Quantum bond vibrations in an acyclic C₁₀H₁₂²⁺ skeleton

In a Su–Schrieffer–Heeger model without Coulomb terms, 8 π electrons in all, each of spin ½, move on 10 carbon atoms, bonded along 1–2–3–4–5–6–7, 3–9–10, 5–8. The one-electron matrix h has −t on each of the 9 bonds, and each t is the coordinate of its own untruncated oscillator, with the potential (t − 1)²/κ and the quantum ω. In units of an unstrained bond's hopping, κ = 0.6 and ω = 0.05. Enclose the ground energy E, counted from the free oscillators' zero-point energy.

Bounds are rounded outwards (lower ones down, upper ones up), and both terms of a bond's energy are rounded so as to lower it. The tables' gaps come from the printed numbers.

At t = 1, det(x + h) = (x − 1)(x + 1)(x⁸ − 8x⁶ + 18x⁴ − 10x² + 1). The occupied Hückel levels are −2.109, −1.672, −1.000, −0.794, which before rounding give −11.149. A Lewis structure that doubles 1–2, 3–4, 5–8, 6–7, at t = 1.6, gives E ≤ −4·2.6 = −10.4.

At any geometry the electrons' energy is at least −tr|X| − 2μ, with X = h − μ, and tr|X| ≤ tr(A + XA⁻¹X)/2 for every matrix A > 0. That is quadratic in the t's, so H lies above a set of softened harmonic oscillators. For μ = 0 and a diagonal A, each atom adds −A/2. A bond gains −ct², with c the mean of 1/A on its two atoms, and its ground energy is −c/(1 − κc) + (ω/2)(√(1 − κc) − 1).
A = 1.9, as in McClelland's bound, gives E ≥ −10·0.95 − 9(0.7693 + 0.0044) = −16.4633. Better, take A = 1.5 on the four atoms with one bond, 2 on the four atoms with two bonds and 2.4 on the two atoms with three bonds:
three bonds of type 1–2: c = 7/12, 1 − κc = 13/20, energy −0.8975 − 0.0049
one bond of type 1–3: c = 13/24, 1 − κc = 27/40, energy −0.8025 − 0.0045
five bonds of type 2–3: c = 11/24, 1 − κc = 29/40, energy −0.6322 − 0.0038
So E ≥ −(4·1.5 + 4·2 + 2·2.4)/2 − 3·0.9024 − 1·0.807 − 5·0.636 = −16.0942.

From above, relaxing the bonds to t = 1 + κp, with p the bond order, moves the levels to −2.80, −2.28, −1.48, −1.24, at an elastic cost of 2.240. From the unrounded levels, that determinant gives E ≤ −13.367, and mixing in states with one phonon and one electron–hole pair gives E ≤ −13.382 (20 ms). The unrounded levels' HOMO–LUMO gap goes from 0.436 to 0.751. The tables give upper minus lower bound relative to the upper bound's gain over Hückel, here 2.233. The choice A = |X|, with μ at the Fermi level, makes the inequality exact at one geometry. At the relaxed one its diagonal is 1.44, 1.90, 2.10, 1.70, 2.21, 1.87, 1.48, 1.29, 1.90, 1.44. The first two rows are worked above, and each later bound is a separate certificate with a full matrix A.
A | E ≥ | gap
a number | −16.4633 | 138%
by number of bonds | −16.0942 | 121%
|X| with every t ≈ 1.37 | −14.700 | 59%
|X| at the relaxed geometry | −13.448 | 3.0%
optimized (40 ms) | −13.446 | 2.9%

At the relaxed geometry the comparison potential touches the true one and is convex, so for classical nuclei that geometry is the global minimum (to 10⁻⁶ in energy). The optimized A leaves frequencies of 0.51, 0.54, 0.57, 0.57, 0.64, 0.68, 0.75, 0.82, 0.83 times ω. Against the determinant it loses 0.079, 2.1% of that in the potential's minimum and 97.9% in zero-point energy, while the phonon admixture gains 0.015. Uncertified:
bonds | Hückel p | relaxed t | mean t in the lower bound
1–2, 9–10 | 0.79 | 1.48 | 1.48
2–3, 3–9 | 0.52 | 1.31 | 1.31
3–4 | 0.45 | 1.24 | 1.25
4–5 | 0.62 | 1.39 | 1.38
5–6 | 0.43 | 1.22 | 1.22
5–8 | 0.57 | 1.35 | 1.35
6–7 | 0.88 | 1.55 | 1.54

one change | range of relaxed t | E ≥, relaxed A | E ≥, optimized A | E ≤ | gap
ω = 0.03 | as above | −13.416 | −13.415 | −13.376 | 1.8%
ω = 0.3 | as above | −13.853 | −13.804 | −13.448 | 15%
ω = 0.5 | as above | −14.177 | −14.060 | −13.489 | 24%
ω = 1 | as above | −14.987 | −14.636 | −13.568 | 44%
κ = 0.1 | 1.04 to 1.09 | −11.532 | −11.531 | −11.518 | 3.5%
κ = 0.2 | 1.08 to 1.18 | −11.914 | −11.914 | −11.889 | 3.4%
κ = 0.3 | 1.12 to 1.27 | −12.297 | −12.296 | −12.261 | 3.1%
κ = 1.2 | 1.37 to 2.13 | unstable | −15.771 | −15.648 | 2.7%
κ = 1.5 | 1.43 to 2.43 | unstable | −16.963 | −16.791 | 3.0%